The first gap of a non-separable two-dimensional optical lattice, without searching the zone

An atom in the infinite continuum has H = −(∂x² + ∂y²) + V, of period 2π in each coordinate, with

V = −C₁ − 1.5 C₂ − 0.4 C₃ − 0.2 C₄ − 0.6 C₅
C₁ = cos x
C₂ = cos y
C₃ = cos 2x
C₄ = cos x cos y
C₅ = cos x cos 2y

All quantities are dimensionless, and Eₙ(k) is the nth Bloch level. Bound Δ = min E₂(k) − max E₁(k).

Bounds are rounded outwards (lower ones down, upper ones up). Percentages and bounds on Δ come from the printed numbers.

First compare with separable potentials. For factors in [−1, 1], a product falls short of 1 by at most the sum of their shortfalls, and is at most the mean of their squares. Both bounds are exact at the origin:

−1 + cos x + cos y ≤ C₄ ≤ 1/2 + (1/4) cos 2x + (1/4) cos 2y
−1 + cos x + cos 2y ≤ C₅ ≤ 1/2 + (1/4) cos 2x + (1/4) cos 4y
V ≥ V₋ = −0.4 − cos x − 0.6 cos 2x − 1.5 cos y − 0.05 cos 2y − 0.15 cos 4y
V ≤ V₊ = 0.8 − 1.8 cos x − 0.4 cos 2x − 1.7 cos y − 0.6 cos 2y

Their bands are sums of one-dimensional bands, whose edges are periodic or antiperiodic levels. Leaving out the constants:

axis | V₋: band 1 starts above | V₋: band 2 starts above | V₊: band 1 ends below
x | −0.532 | 0.698 | −1.053
y | −0.725 | 0.650 | −1.053

So E₁ ≤ 0.8 − 1.053 − 1.053 = −1.306 and, exciting along x, E₂ ≥ −0.4 + 0.698 − 0.725 = −0.427. That proves Δ ≥ 0.879.

Next put walls at x, y = ±π. Every Bloch state is allowed by free (Neumann) walls, and every state within hard (Dirichlet) walls obeys any Bloch condition. So at all k, E₂ is at least the second free level N₂, and E₁ at most the first hard level D₁. The box's states separate by parity. Term by term, V ≥ v = −(1×1 + 1.5×1 + 0.4×1 + 0.2×1 + 0.6×1) = −3.7.

The factor cosⁿ(x/2) vanishes on the walls, and has ⟨−∂x²⟩ = n²/(8n − 4) and ⟨cos hx⟩ = n!²/[(n − h)!(n + h)!]. The product with n = 3 and 4 has kinetic energy 9/20 + 4/7, and ⟨C₁⟩ = 3/4, ⟨C₂⟩ = 4/5, ⟨C₃⟩ = 3/10, ⟨C₄⟩ = 3/5 and ⟨C₅⟩ = 3/10. So D₁ ≤ −1.348, which with the bound from V₋ gives Δ ≥ 0.921.

N₂ is the least of the second all-even free level and the other parities' lowest ones.

In large bases of sines and cosines, Ritz's method and a Schur complement, with V ≥ −3.7 on the omitted functions, give:

walls | first function | its energy | lowest level | second level
free | 1 | 0 | [−1.422, −1.421] | [0.580, 0.581]
free | sin(y/2) | 1 | [0.277, 0.278] | –
free | sin(x/2) | 0.75 | [0.01006, 0.01007] | –
free | sin(x/2) sin(y/2) | 1.7 | [1.235, 1.236] | –
hard | cos(x/2) cos(y/2) | −0.8 | [−1.40365, −1.40364] | –

So N₂ ≥ 0.01006, from the sin(x/2) level, D₁ ≤ −1.40364, and Δ ≥ 1.41370. Conversely, E₂ ≤ 0.01007 at k = (1/2, 0) and E₁ ≥ −1.40365 at (1/2, 1/2), so Δ ≤ 1.41372. Reflected in the walls, a box's states are Bloch states, and here the walls lose nothing within the precision. Smaller bases, with at least one function for each level, fall short of that upper bound on Δ as follows.

kinetic energy up to | free functions | N₂ ≥ | D₁ ≤ | Δ ≥ | relative shortfall | time
1 | 6 | −2.74 | −0.79 | −1.95 | 238% | 7 ms
2.5 | 13 | −1.01 | −1.28 | 0.27 | 81% | 19 ms
5 | 22 | −0.05 | −1.34 | 1.29 | 8.8% | 8 ms
10 | 39 | 0.0082 | −1.4008 | 1.4090 | 0.33% | 10 ms
20 | 71 | 0.01005 | −1.40359 | 1.41364 | 0.0057% | 11 ms

Moving one pair of walls to 0 and 2π gives N₂ ≥ −1.41 and D₁ ≤ 0.025 for x; N₂ ≥ −1.416 and D₁ ≤ 0.312 for y. Each of these fails to separate the bands.